Three-index inequalities that P, Q and G leave violated

Example 1: thioacetaldehyde with its C1–C2 bond stretched to 2.85 Å, in the valence orbitals of 6-31G

Thioacetaldehyde (C₂H₄S, SMILES CC=S, with its heavy atoms numbered from the left), with its C1–C2 bond stretched from 1.48 to 2.85 Å. Its nuclei are fixed at these points, in Å:
C1 −0.757 −2.452 0
C2 0.728 −0.02 0
S 0.073 1.456 0
H4 −0.494 −3.045 0.877
H5 −0.494 −3.045 −0.877
H6 −1.826 −2.256 0
H7 1.811 −0.118 0
We keep 18 electrons in 16 localized RHF/6-31G valence orbitals, freeze 14 core electrons and leave out everything beyond the span of the intrinsic atomic orbitals (built on a minimal ANO-RCC basis). Filled in Hartree–Fock: 1 = σ(C1–C2), 2 = σ(C1–H4), 3 = σ(C1–H5), 4 = σ(C1–H6), 5 = σ(C2–S), 6 = πz(C2–S), 7 = σ(C2–H7), 8 = s(S), 9 = p(S). Empty: 10 = σ*(C1–C2), 11 = σ*(C1–H4), 12 = σ*(C1–H5), 13 = σ*(C1–H6), 14 = σ*(C2–S), 15 = πz*(C2–S), 16 = σ*(C2–H7).

H is the Hamiltonian in these orbitals, defined by its integrals rounded to doubles, and E₀ is its lowest singlet energy, in this finite basis and not the continuum. Energies are in millihartree, measured from the Hartree–Fock energy, rounded to −475.28143 hartree. Hartree–Fock means the solution that our iterations reach, which need not be the lowest. Bounds are proved, rounding errors included, and other numbers are only computed. The bounds are rounded outwards, and the windows between them come from the printed numbers. A solve can stop short of its optimum, usually by under 0.1 millihartree, so two solves of the same program can differ slightly.

A lower bound L comes from a semidefinite program that writes H − L as a sum of squares, plus terms that vanish at this electron number and spin. The P, Q and G conditions supply the squares O†O in which O is a sum of terms a_p a_q (P), of terms a†_p a†_q (Q), or of terms a†_p a_q and a constant (G). The T2′ condition supplies (C + u)†(C + u) + (C + v)(C + v)†, whose three-body parts cancel. Here C is a sum of cubic terms a†_p a_q a_r, and u and v are sums of single annihilators. The T1 condition supplies C†C + CC† with C a sum of terms a_p a_q a_r. For a singlet, T1 and T2′ each split by the spin of C, into a doublet and a quartet part. The quartet part of T2′ has no u or v, so it is plain T2. The dual program minimizes the energy over one- and two-electron density matrices that give the vanishing terms a zero mean and no allowed square a negative one. No real state need have these relaxed density matrices. A square's mean is a quadratic form in its coefficients, so each condition says that this form's matrix has no negative eigenvalue. To write it, we normal-order the terms with respect to Hartree–Fock, and count distinct products of spin-orbital operators as orthonormal.

An upper bound comes from a trial state, for which we try two or more choices of orbitals and starting point, suggested by a rough solve with the whole T2′ doublet, and keep the most promising. Apart from the bound, we compute the state's second-order perturbation correction, from a random sample of its terms if there are too many to sum.

A selected-CI trial state of about 1 million determinants in localized orbitals gives E₀ ≤ −238.8, and second-order perturbation theory would lower its energy by 0.04. P, Q and G give E₀ ≥ −290.2, so the window between the bounds is 51.4 wide.

We show by hand that no state has the relaxed density matrices of P, Q and G. Any C that is cubic in creators and annihilators has {C†, C} = C†C + CC† ≥ 0, and this anticommutator is at most a two-electron operator. To find short C that violate it, we take the terms that weigh most in the lowest eigenvectors of the T1 and T2 matrices, up to 900 for each spin and symmetry, and run a beam search over sums of up to four of them. Here are a few, picked for both violation and variety, with their coefficients rounded to integers. Spin orbitals are written as an orbital's number and a spin, n is a†a, and means are in thousandths. Everything is real, so ⟨{B†, A}⟩ = ⟨{A†, B}⟩.

Inequality 1 is of type T1, on 4 = σ(C1–H6), 10 = σ*(C1–C2) and 13 = σ*(C1–H6).
Let C = a13↑ a10↑ a4↓.
{C†, C} = 1 − n10↑ − n13↑ − n4↓ + n10↑ n13↑ + n4↓ n10↑ + n4↓ n13↑
operator | trial state | relaxed
n10↑ | 179.92 | 185.85
n13↑ | 12.73 | 16.62
n4↓ | 988.20 | 983.98
n10↑ n13↑ | 2.07 | 6.73
n4↓ n10↑ | 177.04 | 177.28
n4↓ n13↑ | 3.32 | 2.11
At the relaxed density matrices:
⟨{C†, C}⟩ = 1000 − 185.85 − 16.62 − 983.98 + 6.73 + 177.28 + 2.11 = −0.33
That is negative, where the trial state gives 1.58. Imposing T1 on this triple of orbitals, with every choice of spins, raises the lower bound by less than 0.01.

Inequality 2 is of type T2, on 2 = σ(C1–H4) and 15 = πz*(C2–S).
Let C = a†2↓ a15↑ a2↑.
{C†, C} = n2↓ + n2↑ n15↑ − n2↑ n2↓ − n2↓ n15↑
operator | trial state | relaxed
n2↓ | 988.06 | 983.82
n2↑ n15↑ | 56.57 | 76.01
n2↑ n2↓ | 985.10 | 982.67
n2↓ n15↑ | 56.60 | 77.42
At the relaxed density matrices:
⟨{C†, C}⟩ = 983.82 + 76.01 − 982.67 − 77.42 = −0.26
That is negative, where the trial state gives 2.93. Imposing T2′ on this triple of orbitals, with every choice of spins and any u and v, raises the lower bound by less than 0.01.

Inequality 3 is of type T1, on 1 = σ(C1–C2), 7 = σ(C2–H7), 15 = πz*(C2–S) and 16 = σ*(C2–H7).
Let A = a16↑ a15↑ a7↑ and B = a16↑ a15↑ a1↑.
{A†, A} = 1 − n7↑ − n15↑ − n16↑ + n7↑ n15↑ + n7↑ n16↑ + n15↑ n16↑
{B†, B} = 1 − n1↑ − n15↑ − n16↑ + n1↑ n15↑ + n1↑ n16↑ + n15↑ n16↑
{A†, B} = −a†7↑ a1↑ + n15↑ a†7↑ a1↑ + n16↑ a†7↑ a1↑
operator | trial state | relaxed
n7↑ | 983.07 | 977.06
n15↑ | 57.28 | 81.74
n16↑ | 12.39 | 18.36
n7↑ n15↑ | 55.10 | 71.52
n7↑ n16↑ | 2.76 | 1.83
n15↑ n16↑ | 0.79 | 7.85
a†7↑ a1↑ | 24.55 | 24.77
n15↑ a†7↑ a1↑ | 0.30 | −3.55
n16↑ a†7↑ a1↑ | 0.15 | −0.45
n1↑ | 855.77 | 850.33
n1↑ n15↑ | 44.72 | 52.88
n1↑ n16↑ | 9.41 | 9.57
At the relaxed density matrices:
⟨{A†, A}⟩ = 1000 − 977.06 − 81.74 − 18.36 + 71.52 + 1.83 + 7.85 = 4.04
⟨{B†, B}⟩ = 1000 − 850.33 − 81.74 − 18.36 + 52.88 + 9.57 + 7.85 = 119.87
⟨{A†, B}⟩ = −24.77 − 3.55 − 0.45 = −28.77
Take C = 4A + B. Then ⟨{C†, C}⟩ = 16·4.04 + 119.87 − 8·28.77 = −45.65.
That is negative, where the trial state gives 31.24. Imposing T1 on these triples of orbitals, with every choice of spins, raises the lower bound by 0.11.

Inequality 4 is of type T2, on 1 = σ(C1–C2), 6 = πz(C2–S), 7 = σ(C2–H7) and 16 = σ*(C2–H7).
Let A = a†6↓ a16↓ a7↑ and B = a†6↓ a16↓ a1↑.
{A†, A} = n6↓ − n6↓ n7↑ + n7↑ n16↓ − n6↓ n16↓
{B†, B} = n6↓ − n1↑ n6↓ + n1↑ n16↓ − n6↓ n16↓
{A†, B} = −n6↓ a†7↑ a1↑ + n16↓ a†7↑ a1↑
operator | trial state | relaxed
n6↓ | 946.24 | 938.33
n6↓ n7↑ | 931.13 | 921.78
n7↑ n16↓ | 3.55 | 2.32
n6↓ n16↓ | 11.16 | 13.40
n6↓ a†7↑ a1↑ | 23.69 | 27.38
n16↓ a†7↑ a1↑ | 0.28 | −0.53
n1↑ n6↓ | 815.96 | 810.23
n1↑ n16↓ | 9.51 | 8.90
At the relaxed density matrices:
⟨{A†, A}⟩ = 938.33 − 921.78 + 2.32 − 13.40 = 5.47
⟨{B†, B}⟩ = 938.33 − 810.23 + 8.90 − 13.40 = 123.60
⟨{A†, B}⟩ = −27.38 − 0.53 = −27.91
Take C = 4A + B. Then ⟨{C†, C}⟩ = 16·5.47 + 123.60 − 8·27.91 = −12.16.
That is negative, where the trial state gives 61.35. Imposing T2′ on these triples of orbitals, with every choice of spins and any u and v, raises the lower bound by 0.01.

Inequality 5 is of type T1, on 1 = σ(C1–C2), 6 = πz(C2–S), 7 = σ(C2–H7), 14 = σ*(C2–S), 15 = πz*(C2–S) and 16 = σ*(C2–H7).
Let A = a16↑ a15↑ a7↓, B = a16↑ a15↑ a1↓ and D = a16↑ a6↑ a14↓.
{A†, A} = 1 − n15↑ − n16↑ − n7↓ + n15↑ n16↑ + n7↓ n15↑ + n7↓ n16↑
{B†, B} = 1 − n15↑ − n16↑ − n1↓ + n15↑ n16↑ + n1↓ n15↑ + n1↓ n16↑
{D†, D} = 1 − n6↑ − n16↑ − n14↓ + n6↑ n16↑ + n6↑ n14↓ + n14↓ n16↑
{A†, B} = −a†7↓ a1↓ + n15↑ a†7↓ a1↓ + n16↑ a†7↓ a1↓
{A†, D} = a†15↑ a†7↓ a14↓ a6↑
{B†, D} = a†15↑ a†1↓ a14↓ a6↑
operator | trial state | relaxed
n15↑ | 57.28 | 81.74
n16↑ | 12.39 | 18.36
n7↓ | 983.07 | 977.06
n15↑ n16↑ | 0.79 | 7.85
n7↓ n15↑ | 55.10 | 71.50
n7↓ n16↑ | 3.55 | 2.32
a†7↓ a1↓ | 24.55 | 24.77
n15↑ a†7↓ a1↓ | 0.28 | −3.20
n16↑ a†7↓ a1↓ | 0.28 | −0.53
a†15↑ a†7↓ a14↓ a6↑ | −2.87 | −6.65
n1↓ | 855.77 | 850.33
n1↓ n15↑ | 44.39 | 52.15
n1↓ n16↑ | 9.51 | 8.90
a†15↑ a†1↓ a14↓ a6↑ | −2.38 | −4.74
n6↑ | 946.24 | 938.33
n14↓ | 17.81 | 22.43
n6↑ n16↑ | 11.16 | 13.40
n6↑ n14↓ | 12.54 | 14.99
n14↓ n16↑ | 0.88 | 9.00
At the relaxed density matrices:
⟨{A†, A}⟩ = 1000 − 81.74 − 18.36 − 977.06 + 7.85 + 71.50 + 2.32 = 4.51
⟨{B†, B}⟩ = 1000 − 81.74 − 18.36 − 850.33 + 7.85 + 52.15 + 8.90 = 118.47
⟨{D†, D}⟩ = 1000 − 938.33 − 18.36 − 22.43 + 13.40 + 14.99 + 9.00 = 58.27
⟨{A†, B}⟩ = −24.77 − 3.20 − 0.53 = −28.50
⟨{A†, D}⟩ = −6.65
⟨{B†, D}⟩ = −4.74
Take C = 8A + 2B + D. Then ⟨{C†, C}⟩ = 64·4.51 + 4·118.47 + 58.27 − 32·28.50 − 16·6.65 − 4·4.74 = −216.57.
That is negative, where the trial state gives 170.82. Imposing T1 on these triples of orbitals, with every choice of spins, raises the lower bound by 0.17.

Inequality 6 is of type T2, on 1 = σ(C1–C2), 6 = πz(C2–S), 7 = σ(C2–H7) and 16 = σ*(C2–H7).
Let A = a†6↓ a16↑ a7↑, B = a†6↓ a16↑ a1↑ and D = a†1↓ a16↑ a6↑.
{A†, A} = n6↓ + n7↑ n16↑ − n6↓ n7↑ − n6↓ n16↑
{B†, B} = n6↓ + n1↑ n16↑ − n1↑ n6↓ − n6↓ n16↑
{D†, D} = n1↓ + n6↑ n16↑ − n1↓ n6↑ − n1↓ n16↑
{A†, B} = n16↑ a†7↑ a1↑ − n6↓ a†7↑ a1↑
{A†, D} = −a†7↑ a†1↓ a6↓ a6↑
{B†, D} = −a†1↑ a†1↓ a6↓ a6↑
operator | trial state | relaxed
n6↓ | 946.24 | 938.33
n7↑ n16↑ | 2.76 | 1.83
n6↓ n7↑ | 931.13 | 921.78
n6↓ n16↑ | 11.03 | 13.33
n16↑ a†7↑ a1↑ | 0.15 | −0.45
n6↓ a†7↑ a1↑ | 23.69 | 27.38
a†7↑ a†1↓ a6↓ a6↑ | 2.21 | 7.49
n1↑ n16↑ | 9.41 | 9.57
n1↑ n6↓ | 815.96 | 810.23
a†1↑ a†1↓ a6↓ a6↑ | 4.54 | 3.55
n1↓ | 855.77 | 850.33
n6↑ n16↑ | 11.16 | 13.40
n1↓ n6↑ | 815.96 | 810.23
n1↓ n16↑ | 9.51 | 8.90
At the relaxed density matrices:
⟨{A†, A}⟩ = 938.33 + 1.83 − 921.78 − 13.33 = 5.05
⟨{B†, B}⟩ = 938.33 + 9.57 − 810.23 − 13.33 = 124.34
⟨{D†, D}⟩ = 850.33 + 13.40 − 810.23 − 8.90 = 44.60
⟨{A†, B}⟩ = −0.45 − 27.38 = −27.83
⟨{A†, D}⟩ = −7.49
⟨{B†, D}⟩ = −3.55
Take C = 4A + B + D. Then ⟨{C†, C}⟩ = 16·5.05 + 124.34 + 44.60 − 8·27.83 − 8·7.49 − 2·3.55 = −39.92.
That is negative, where the trial state gives 64.48. Imposing T2′ on these triples of orbitals, with every choice of spins and any u and v, raises the lower bound by 0.07.

Inequality 7 is of type T2, on 1 = σ(C1–C2), 6 = πz(C2–S), 7 = σ(C2–H7), 14 = σ*(C2–S), 15 = πz*(C2–S) and 16 = σ*(C2–H7).
Let A = a†6↑ a16↑ a7↑, B = a†6↑ a16↑ a1↑, D = a†1↓ a6↓ a16↑ and F = a†15↑ a16↑ a14↑.
{A†, A} = n6↑ − n6↑ n7↑ − n6↑ n16↑ + n7↑ n16↑
{B†, B} = n6↑ − n1↑ n6↑ + n1↑ n16↑ − n6↑ n16↑
{D†, D} = n1↓ − n1↓ n16↑ + n6↓ n16↑ − n1↓ n6↓
{F†, F} = n15↑ − n14↑ n15↑ + n14↑ n16↑ − n15↑ n16↑
{A†, B} = −n6↑ a†7↑ a1↑ + n16↑ a†7↑ a1↑
{A†, D} = −a†7↑ a†1↓ a6↓ a6↑
{A†, F} = a†7↑ a†15↑ a14↑ a6↑
{B†, D} = −a†1↑ a†1↓ a6↓ a6↑
{B†, F} = a†1↑ a†15↑ a14↑ a6↑
{D†, F} = −a†15↑ a†6↓ a1↓ a14↑
operator | trial state | relaxed
n6↑ | 946.24 | 938.33
n6↑ n7↑ | 930.34 | 921.23
n6↑ n16↑ | 11.16 | 13.40
n7↑ n16↑ | 2.76 | 1.83
n6↑ a†7↑ a1↑ | 23.38 | 28.11
n16↑ a†7↑ a1↑ | 0.15 | −0.45
a†7↑ a†1↓ a6↓ a6↑ | 2.21 | 7.49
a†7↑ a†15↑ a14↑ a6↑ | 2.86 | 6.11
n1↑ n6↑ | 809.77 | 801.12
n1↑ n16↑ | 9.41 | 9.57
a†1↑ a†1↓ a6↓ a6↑ | 4.54 | 3.55
a†1↑ a†15↑ a14↑ a6↑ | 0.26 | 1.53
n1↓ | 855.77 | 850.33
n1↓ n16↑ | 9.51 | 8.90
n6↓ n16↑ | 11.03 | 13.33
n1↓ n6↓ | 809.77 | 801.12
a†15↑ a†6↓ a1↓ a14↑ | −0.76 | 1.65
n15↑ | 57.28 | 81.74
n14↑ n15↑ | 3.20 | 7.42
n14↑ n16↑ | 0.45 | 8.67
n15↑ n16↑ | 0.79 | 7.85
At the relaxed density matrices:
⟨{A†, A}⟩ = 938.33 − 921.23 − 13.40 + 1.83 = 5.53
⟨{B†, B}⟩ = 938.33 − 801.12 + 9.57 − 13.40 = 133.38
⟨{D†, D}⟩ = 850.33 − 8.90 + 13.33 − 801.12 = 53.64
⟨{F†, F}⟩ = 81.74 − 7.42 + 8.67 − 7.85 = 75.14
⟨{A†, B}⟩ = −28.11 − 0.45 = −28.56
⟨{A†, D}⟩ = −7.49
⟨{A†, F}⟩ = 6.11
⟨{B†, D}⟩ = −3.55
⟨{B†, F}⟩ = 1.53
⟨{D†, F}⟩ = −1.65
Take C = 8A + 2B + D − F. Then ⟨{C†, C}⟩ = 64·5.53 + 4·133.38 + 53.64 + 75.14 − 32·28.56 − 16·7.49 − 16·6.11 − 4·3.55 − 4·1.53 + 2·1.65 = −132.32.
That is negative, where the trial state gives 274.94. Imposing T2′ on these triples of orbitals, with every choice of spins and any u and v, raises the lower bound by 0.12.

Now we try longer operators. For each condition below we find the lowest eigenvector of its whole matrix at the relaxed density matrices of P, Q and G. We rank its cubic terms by their squared coefficient times their diagonal element's height above that eigenvalue. We take the highest, with every choice of spins on the same orbitals, and impose the condition on those alone, with any u and v for T2′. The eigenvalues are those of that smaller matrix, in thousandths. A negative eigenvalue is a violation, and any above −0.05 is shown as 0.

T2 quartet:
cubic terms | lowest eigenvalue | fifth | E₀ ≥ | gain
10 | −2.4 | 0 | −290.2 | 0.0
30 | −13.1 | 0 | −289.8 | 0.4
100 | −17.1 | −2.0 | −288.9 | 1.3
300 | −19.2 | −6.3 | −282.5 | 7.7
1920 (all) | −19.8 | −13.6 | −264.0 | 26.2

T2′ doublet:
cubic terms | lowest eigenvalue | fifth | E₀ ≥ | gain
17 | −4.2 | 0 | −290.2 | 0.0
44 | −14.8 | 0 | −289.5 | 0.7
157 | −31.6 | −6.4 | −286.2 | 4.0
436 | −43.0 | −18.4 | −270.5 | 19.7
1405 | −47.5 | −24.7 | −250.4 | 39.8
4096 (all) | −48.4 | −31.9 | −241.0 | 49.2

Example 2: thioacetaldehyde with its C2–S bond stretched to 3.20 Å, in 3-21G

The definitions and methods carry over from above, with every symbol now referring to this example.

Thioacetaldehyde (C₂H₄S, SMILES CC=S, with its heavy atoms numbered from the left), with its C2–S bond stretched from 1.61 to 3.20 Å. Its nuclei are fixed at these points, in Å:
C1 0.078 −2.336 0
C2 0.849 −1.073 0
S −0.449 1.851 0
H4 0.341 −2.929 0.877
H5 0.341 −2.929 −0.877
H6 −0.991 −2.14 0
H7 1.931 −1.172 0
We keep 18 electrons in 32 localized RHF/3-21G orbitals, and freeze 14 core electrons. Filled in Hartree–Fock: 1 = σ(C1–C2), 2 = σ(C1–H4), 3 = σ(C1–H5), 4 = σ(C1–H6), 5 = sp(C2), 6 = σ(C2–H7), 7 = s(S), 8 = p(S), 9 = pz(S). Empty: 10 = σ*(C1–C2), 11 = σ*(C1–H4), 12 = σ*(C1–H5), 13 = σ*(C1–H6), 14 = pz(C2), 15 = σ*(C2–H7), 16 = p′(S). Outer (empty, and beyond the valence shells): 17–20 = s, px, py, pz on C1; 21–24 = s, px, py, pz on C2; 25–28 = s, px, py, pz on S; 29 = s on H4; 30 = s on H5; 31 = s on H6; 32 = s on H7.

Energies are in millihartree, measured from the Hartree–Fock energy, rounded to −472.98015 hartree.

A selected-CI trial state of about 500,000 determinants in localized orbitals gives E₀ ≤ −299.2, and second-order perturbation theory would lower its energy by 7.6. P, Q and G give E₀ ≥ −401.3, so the window between the bounds is 102.1 wide.

Inequality 1 is of type T1, on 4 = σ(C1–H6), 8 = p(S) and 13 = σ*(C1–H6).
Let C = a13↑ a8↑ a4↑.
{C†, C} = 1 − n4↑ − n8↑ − n13↑ + n4↑ n8↑ + n4↑ n13↑ + n8↑ n13↑
operator | trial state | relaxed
n4↑ | 984.09 | 975.20
n8↑ | 498.37 | 792.09
n13↑ | 10.38 | 16.54
n4↑ n8↑ | 489.58 | 776.49
n4↑ n13↑ | 1.28 | 0.97
n8↑ n13↑ | 5.11 | 5.15
At the relaxed density matrices:
⟨{C†, C}⟩ = 1000 − 975.20 − 792.09 − 16.54 + 776.49 + 0.97 + 5.15 = −1.22
That is negative, where the trial state gives 3.13. Imposing T1 on this triple of orbitals, with every choice of spins, raises the lower bound by less than 0.01.

Inequality 2 is of type T1, on 5 = sp(C2), 6 = σ(C2–H7) and 14 = pz(C2).
Let A = a14↑ a6↑ a14↓ and B = a14↑ a5↑ a14↓.
{A†, A} = 1 − n6↑ − n14↑ − n14↓ + n6↑ n14↑ + n6↑ n14↓ + n14↑ n14↓
{B†, B} = 1 − n5↑ − n14↑ − n14↓ + n5↑ n14↑ + n5↑ n14↓ + n14↑ n14↓
{A†, B} = −a†6↑ a5↑ + n14↑ a†6↑ a5↑ + n14↓ a†6↑ a5↑
operator | trial state | relaxed
n6↑ | 970.9 | 960.9
n14↑ | 484.9 | 409.5
n14↓ | 484.9 | 409.5
n6↑ n14↑ | 473.3 | 389.9
n6↑ n14↓ | 468.9 | 385.1
n14↑ n14↓ | 2.4 | 5.0
a†6↑ a5↑ | 74.6 | 72.0
n14↑ a†6↑ a5↑ | 24.2 | 18.1
n14↓ a†6↑ a5↑ | 47.8 | 41.0
n5↑ | 611.1 | 650.6
n5↑ n14↑ | 356.1 | 298.5
n5↑ n14↓ | 236.4 | 198.9
At the relaxed density matrices:
⟨{A†, A}⟩ = 1000 − 960.9 − 409.5 − 409.5 + 389.9 + 385.1 + 5.0 = 0.1
⟨{B†, B}⟩ = 1000 − 650.6 − 409.5 − 409.5 + 298.5 + 198.9 + 5.0 = 32.8
⟨{A†, B}⟩ = −72.0 + 18.1 + 41.0 = −12.9
Take C = 3A + B. Then ⟨{C†, C}⟩ = 9·0.1 + 32.8 − 6·12.9 = −43.7.
That is negative, where the trial state gives 33.5. Imposing T1 on these triples of orbitals, with every choice of spins, raises the lower bound by 0.08.

Inequality 3 is of type T1, on 2 = σ(C1–H4), 3 = σ(C1–H5), 9 = pz(S) and 14 = pz(C2).
Let A = a14↑ a3↑ a14↓, B = a14↑ a2↑ a14↓ and D = a14↑ a9↑ a14↓.
{A†, A} = 1 − n3↑ − n14↑ − n14↓ + n3↑ n14↑ + n3↑ n14↓ + n14↑ n14↓
{B†, B} = 1 − n2↑ − n14↑ − n14↓ + n2↑ n14↑ + n2↑ n14↓ + n14↑ n14↓
{D†, D} = 1 − n9↑ − n14↑ − n14↓ + n9↑ n14↑ + n9↑ n14↓ + n14↑ n14↓
{A†, B} = −a†3↑ a2↑ + n14↑ a†3↑ a2↑ + n14↓ a†3↑ a2↑
{A†, D} = −a†3↑ a9↑ + n14↑ a†3↑ a9↑ + n14↓ a†3↑ a9↑
{B†, D} = −a†2↑ a9↑ + n14↑ a†2↑ a9↑ + n14↓ a†2↑ a9↑
operator | trial state | relaxed
n3↑ | 983.2 | 973.7
n14↑ | 484.9 | 409.5
n14↓ | 484.9 | 409.5
n3↑ n14↑ | 476.9 | 394.8
n3↑ n14↓ | 476.1 | 395.0
n14↑ n14↓ | 2.4 | 5.0
a†3↑ a2↑ | −1.9 | −2.5
n14↑ a†3↑ a2↑ | −0.1 | 4.8
n14↓ a†3↑ a2↑ | −1.4 | −0.8
a†3↑ a9↑ | 0.1 | 5.8
n14↑ a†3↑ a9↑ | 0.1 | 7.5
n14↓ a†3↑ a9↑ | 0.1 | 0.2
n2↑ | 983.2 | 973.7
n2↑ n14↑ | 476.9 | 394.8
n2↑ n14↓ | 476.1 | 395.0
a†2↑ a9↑ | −0.1 | −5.8
n14↑ a†2↑ a9↑ | −0.1 | −7.5
n14↓ a†2↑ a9↑ | −0.1 | −0.2
n9↑ | 994.8 | 715.3
n9↑ n14↑ | 482.2 | 157.9
n9↑ n14↓ | 482.5 | 375.6
At the relaxed density matrices:
⟨{A†, A}⟩ = 1000 − 973.7 − 409.5 − 409.5 + 394.8 + 395.0 + 5.0 = 2.1
⟨{B†, B}⟩ = 1000 − 973.7 − 409.5 − 409.5 + 394.8 + 395.0 + 5.0 = 2.1
⟨{D†, D}⟩ = 1000 − 715.3 − 409.5 − 409.5 + 157.9 + 375.6 + 5.0 = 4.2
⟨{A†, B}⟩ = 2.5 + 4.8 − 0.8 = 6.5
⟨{A†, D}⟩ = −5.8 + 7.5 + 0.2 = 1.9
⟨{B†, D}⟩ = 5.8 − 7.5 − 0.2 = −1.9
Take C = 2A − 2B − D. Then ⟨{C†, C}⟩ = 4·2.1 + 4·2.1 + 4.2 − 8·6.5 − 4·1.9 − 4·1.9 = −46.2.
That is negative, where the trial state gives 17.7. Imposing T1 on these triples of orbitals, with every choice of spins, raises the lower bound by 0.04.

Inequality 4 is of type T2, on 4 = σ(C1–H6), 5 = sp(C2), 13 = σ*(C1–H6) and 14 = pz(C2).
Let A = a†4↓ a14↓ a4↑, B = a†13↓ a14↓ a13↑, D = a†4↓ a14↓ a5↑ and F = a†5↓ a14↓ a4↑.
{A†, A} = n4↓ − n4↑ n4↓ + n4↑ n14↓ − n4↓ n14↓
{B†, B} = n13↓ − n13↑ n13↓ + n13↑ n14↓ − n13↓ n14↓
{D†, D} = n4↓ − n4↓ n5↑ + n5↑ n14↓ − n4↓ n14↓
{F†, F} = n5↓ − n4↑ n5↓ + n4↑ n14↓ − n5↓ n14↓
{A†, B} = −a†4↑ a†13↓ a4↓ a13↑
{A†, D} = −n4↓ a†4↑ a5↑ + n14↓ a†4↑ a5↑
{A†, F} = a†5↓ a4↓ − n4↑ a†5↓ a4↓ − n14↓ a†5↓ a4↓
{B†, D} = −a†13↑ a†4↓ a13↓ a5↑
{B†, F} = −a†13↑ a†5↓ a13↓ a4↑
{D†, F} = −a†5↑ a†5↓ a4↓ a4↑
operator | trial state | relaxed
n4↓ | 984.09 | 975.20
n4↑ n4↓ | 976.82 | 966.89
n4↑ n14↓ | 476.74 | 395.45
n4↓ n14↓ | 477.53 | 401.07
a†4↑ a†13↓ a4↓ a13↑ | 1.64 | 1.73
n4↓ a†4↑ a5↑ | 30.71 | 37.34
n14↓ a†4↑ a5↑ | 19.82 | 20.55
a†5↓ a4↓ | 31.11 | 37.68
n4↑ a†5↓ a4↓ | 30.71 | 37.34
n14↓ a†5↓ a4↓ | 10.23 | 10.73
n13↓ | 10.38 | 16.54
n13↑ n13↓ | 7.10 | 12.41
n13↑ n14↓ | 5.04 | 6.21
n13↓ n14↓ | 5.07 | 10.09
a†13↑ a†4↓ a13↓ a5↑ | 0.33 | 0.83
a†13↑ a†5↓ a13↓ a4↑ | 0.33 | 0.83
n4↓ n5↑ | 600.31 | 635.20
n5↑ n14↓ | 236.41 | 198.92
a†5↑ a†5↓ a4↓ a4↑ | −0.04 | −0.56
n5↓ | 611.06 | 650.63
n4↑ n5↓ | 600.31 | 635.20
n5↓ n14↓ | 356.07 | 298.48
At the relaxed density matrices:
⟨{A†, A}⟩ = 975.20 − 966.89 + 395.45 − 401.07 = 2.69
⟨{B†, B}⟩ = 16.54 − 12.41 + 6.21 − 10.09 = 0.25
⟨{D†, D}⟩ = 975.20 − 635.20 + 198.92 − 401.07 = 137.85
⟨{F†, F}⟩ = 650.63 − 635.20 + 395.45 − 298.48 = 112.40
⟨{A†, B}⟩ = −1.73
⟨{A†, D}⟩ = −37.34 + 20.55 = −16.79
⟨{A†, F}⟩ = 37.68 − 37.34 − 10.73 = −10.39
⟨{B†, D}⟩ = −0.83
⟨{B†, F}⟩ = −0.83
⟨{D†, F}⟩ = 0.56
Take C = 8A + 7B + D + F. Then ⟨{C†, C}⟩ = 64·2.69 + 49·0.25 + 137.85 + 112.40 − 112·1.73 − 16·16.79 − 16·10.39 − 14·0.83 − 14·0.83 + 2·0.56 = −216.10.
That is negative, where the trial state gives 323.69. Imposing T2′ on these triples of orbitals, with every choice of spins and any u and v, raises the lower bound by 0.13.

Inequality 5 is of type T2, on 5 = sp(C2), 6 = σ(C2–H7), 9 = pz(S), 14 = pz(C2) and 15 = σ*(C2–H7).
Let A = a†9↓ a15↑ a6↑, B = a†14↓ a15↑ a6↑, D = a†9↓ a15↑ a5↑ and F = a†14↓ a15↑ a5↑.
{A†, A} = n9↓ + n6↑ n15↑ − n6↑ n9↓ − n9↓ n15↑
{B†, B} = n14↓ + n6↑ n15↑ − n6↑ n14↓ − n14↓ n15↑
{D†, D} = n9↓ + n5↑ n15↑ − n5↑ n9↓ − n9↓ n15↑
{F†, F} = n14↓ + n5↑ n15↑ − n5↑ n14↓ − n14↓ n15↑
{A†, B} = a†14↓ a9↓ − n6↑ a†14↓ a9↓ − n15↑ a†14↓ a9↓
{A†, D} = n15↑ a†6↑ a5↑ − n9↓ a†6↑ a5↑
{A†, F} = −a†6↑ a†14↓ a9↓ a5↑
{B†, D} = −a†6↑ a†9↓ a14↓ a5↑
{B†, F} = n15↑ a†6↑ a5↑ − n14↓ a†6↑ a5↑
{D†, F} = a†14↓ a9↓ − n5↑ a†14↓ a9↓ − n15↑ a†14↓ a9↓
operator | trial state | relaxed
n9↓ | 994.75 | 715.30
n6↑ n15↑ | 2.14 | 1.13
n6↑ n9↓ | 965.76 | 695.17
n9↓ n15↑ | 11.22 | 13.40
a†14↓ a9↓ | −4.12 | 87.01
n6↑ a†14↓ a9↓ | −4.05 | 86.28
n15↑ a†14↓ a9↓ | −0.03 | 1.22
n15↑ a†6↑ a5↑ | 0.12 | −0.19
n9↓ a†6↑ a5↑ | 74.19 | 40.90
a†6↑ a†14↓ a9↓ a5↑ | −0.18 | 6.66
n14↓ | 484.89 | 409.51
n6↑ n14↓ | 468.93 | 385.10
n14↓ n15↑ | 5.87 | 9.39
a†6↑ a†9↓ a14↓ a5↑ | −0.19 | 9.33
n14↓ a†6↑ a5↑ | 47.83 | 41.01
n5↑ n15↑ | 6.34 | 9.13
n5↑ n9↓ | 608.07 | 524.23
n5↑ a†14↓ a9↓ | −3.05 | 57.42
n5↑ n14↓ | 236.41 | 198.92
At the relaxed density matrices:
⟨{A†, A}⟩ = 715.30 + 1.13 − 695.17 − 13.40 = 7.86
⟨{B†, B}⟩ = 409.51 + 1.13 − 385.10 − 9.39 = 16.15
⟨{D†, D}⟩ = 715.30 + 9.13 − 524.23 − 13.40 = 186.80
⟨{F†, F}⟩ = 409.51 + 9.13 − 198.92 − 9.39 = 210.33
⟨{A†, B}⟩ = 87.01 − 86.28 − 1.22 = −0.49
⟨{A†, D}⟩ = −0.19 − 40.90 = −41.09
⟨{A†, F}⟩ = −6.66
⟨{B†, D}⟩ = −9.33
⟨{B†, F}⟩ = −0.19 − 41.01 = −41.20
⟨{D†, F}⟩ = 87.01 − 57.42 − 1.22 = 28.37
Take C = 15A + 4B + 3D + F. Then ⟨{C†, C}⟩ = 225·7.86 + 16·16.15 + 9·186.80 + 210.33 − 120·0.49 − 90·41.09 − 30·6.66 − 24·9.33 − 8·41.20 + 6·28.37 = −421.57.
That is negative, where the trial state gives 1311.52. Imposing T2′ on these triples of orbitals, with every choice of spins and any u and v, raises the lower bound by less than 0.01.

Now we try longer operators.

T1 quartet:
cubic terms | lowest eigenvalue | fifth | E₀ ≥ | gain
10 | −5.8 | 0 | −400.8 | 0.5
30 | −6.2 | 0 | −400.7 | 0.6
100 | −7.2 | −1.9 | −400.5 | 0.8
300 | −7.9 | −3.2 | −400.2 | 1.1
1000 | −8.1 | −3.9 | −399.7 | 1.6
4960 (all) | −8.2 | −5.5 | −398.4 | 2.9

T2′ doublet:
cubic terms | lowest eigenvalue | fifth | E₀ ≥ | gain
14 | −15.4 | 0 | −401.2 | 0.1
41 | −40.0 | 0 | −400.8 | 0.5
151 | −55.2 | −4.4 | −399.2 | 2.1
434 | −65.5 | −18.8 | −394.9 | 6.4
1432 | −75.2 | −28.4 | −377.7 | 23.6
4257 | −80.0 | −34.6 | −351.2 | 50.1
32768 (all) | −81.6 | −52.7 | −314.5 | 86.8